Is there a gap in a chain of 4 species with biased exchange?

Each site of an infinite chain has the states |0⟩, |1⟩, |2⟩, |3⟩, and H = Σhᵢ, where hᵢ acts on 2 consecutive sites as 3P₁ + P₂ + 2P₃ + P₄ + 2P₅ + (1/2)P₆, with orthogonal projectors on
P₁: |02⟩ − 2|20⟩
P₂: |03⟩ − 4|30⟩
P₃: |12⟩ − 2|21⟩
P₄: 2|13⟩ − 3|31⟩
P₅: |23⟩ − 4|32⟩
P₆: the span of |11⟩, |22⟩, |33⟩
Bound Δ, the infimum of the positive spectrum over all finite defects and domain walls between zero-energy states.

All bounds are rounded outwards (lower ones down, upper ones up). The percentage width comes from the printed bounds, as does the percentage after “at least”, which is rounded down.

The moves conserve the counts N(1), N(2) and N(3). Up to period 3, the repeating patterns on which no term acts are 0, 01 and 001.

Upper bounds. H maps a finite defect in such patterns only to other shapes and positions of it, and any positive level among these is at least Δ (z is the Bloch phase per step, tried at ±1). A search of hundreds of defects for low levels gave these examples:
- …000 3 000… only hops, in steps of 1. On it 17H = 17 − 4z − 4z⁻¹. At z = 1 this is 9/17.
- …0101 2 0101… and …1010 2 1010… form a closed class, which travels in steps of 2. On it 5H = [[14,−4−6z⁻¹], [−4−6z,11]]. At z = 1 the lowest level is (25 − √409)/10 ≤ 0.4777.
- …0101 3 0101… and …1010 3 1010… form a closed class, which travels in steps of 2. On it 221H = [[276,−102−52z⁻¹], [−102−52z,166]]. At z = 1 the lowest level is (221 − 11√221)/221 ≤ 0.260060.

On 3 sites, h₁+h₂ splits the strings on which it acts into connected classes. Those with the lowest nonzero levels are:
011 (and 1 more with this spectrum): 1/2
022 202 220: [[11,−12,0], [−12,30,−12], [0,−12,29]]/10, characteristic polynomial 100x³ − 700x² + 1231x − 381, eigenvalues 0.392, 2.21, 4.40
033 303 330: [[19,−8,0], [−8,34,−8], [0,−8,49]]/34, characteristic polynomial (x − 1)(1156x² − 2312x + 803), eigenvalues (34 − √353)/34, 1, (34 + √353)/34
103 130 310: [[13,−52,0], [−52,276,−102], [0,−102,153]]/221, characteristic polynomial x(221x² − 442x + 157), eigenvalues 0, 0.462, 1.54
112 121 211 (and 1 more with this spectrum): [[9,−8,0], [−8,20,−8], [0,−8,21]]/10, characteristic polynomial 100x³ − 500x² + 661x − 186, eigenvalues 0.385, 1.61, 3.01
113 131 311 (and 1 more with this spectrum): [[21,−12,0], [−12,26,−12], [0,−12,31]]/26, characteristic polynomial (x − 1)(676x² − 1352x + 363), eigenvalues (26 − √313)/26, 1, (26 + √313)/26
223 232 322 (and 1 more with this spectrum): [[21,−16,0], [−16,68,−16], [0,−16,81]]/34, characteristic polynomial 1156x³ − 5780x² + 8125x − 2634, eigenvalues 0.462, 1.80, 2.73

A short certificate, checked exactly, is M = 0.65{h₁,h₂} + 0.35{h₂,h₃} + {h₁,h₃} + ΣᵢΣ_P aᵢ(P) g(P) Pᵢ ≥ 0, where h = Σg(P) P:
projector | g | a₁, a₂, a₃ | g − Σa
P₁ | 3 | 1.15, 1.4, 0.28 | 0.17
P₂ | 1 | 0.2, 0.48, 0.15 | 0.17
P₃ | 2 | 0.6, 1.05, 0.18 | 0.17
P₄ | 1 | 0.3, 0.35, 0.18 | 0.17
P₅ | 2 | 0.4, 1, 0.43 | 0.17
P₆ | 1/2 | 0.12, 0.15, 0.06 | 0.17
The anticommutators have total weight 1 at each distance up to 2, as in H², and farther terms commute and have products ≥ 0. So the translates of M add up to at most H² − 0.17H, and Δ ≥ 0.17.

Lower bounds. Let εₘ be the least nonzero level of m consecutive terms with open ends. Terms more than 1 apart commute, so their products are ≥ 0, and ‖h‖ ≤ 3. Squaring the block and adding its translates, as Knabe did, then gives Δ ≥ (mεₘ − 3)/(m − 1), which no length below makes positive. More flexibly, a semidefinite program makes Σᵢⱼhᵢhⱼ/(m − |i − j|) − γΣhᵢ/m + Y⊗1 − 1⊗Y ≥ 0 on the block, where Y acts on the excited states of m − 1 terms, within each class of strings that they connect. Over all translates Y cancels and only distant products are missing, so H² ≥ γH and Δ ≥ γ.
m | largest matrix | εₘ ≥ | in the class of | unknowns in Y | γ | seconds
2 | 6 | 0.3195 | 113 | 8 | 0.00650 | 0.09
3 | 12 | 0.2999 | 1123 | 101 | 0.260059 | 0.3
4 | 30 | 0.2811 | 10133 | – | not run | 0.1
5 | 90 | 0.2769 | 010133 | – | not run | 0.3

What mattered at m = 3. Each version of that inequality is limited by a worst block state (uncertified), whose products at distance 0, 1, … add up to about the best γ, in units of its energy. With Y = 0 it has 39, 33, 28% of its energy on successive terms, whereas Y forces equal shares.
version | % of its energy in the leading parts of h | products by distance | γ
Y = 0 | P₆: 54, P₄: 25, P₃: 21, the rest: <1 | 0.9464, −0.9162, 0.0031 | 0.0333
no products beyond distance 1 | P₆: 65, P₄: 35 | 0.674, −0.533 | 0.140
full | P₂: 50, P₄: 50 | 1.000, −0.740, ≈0 | 0.260059

So 0.260059 ≤ Δ ≤ 0.260060, a width of under 0.001% of the upper bound. The level ε₅ exceeds Δ by at least 6.4%.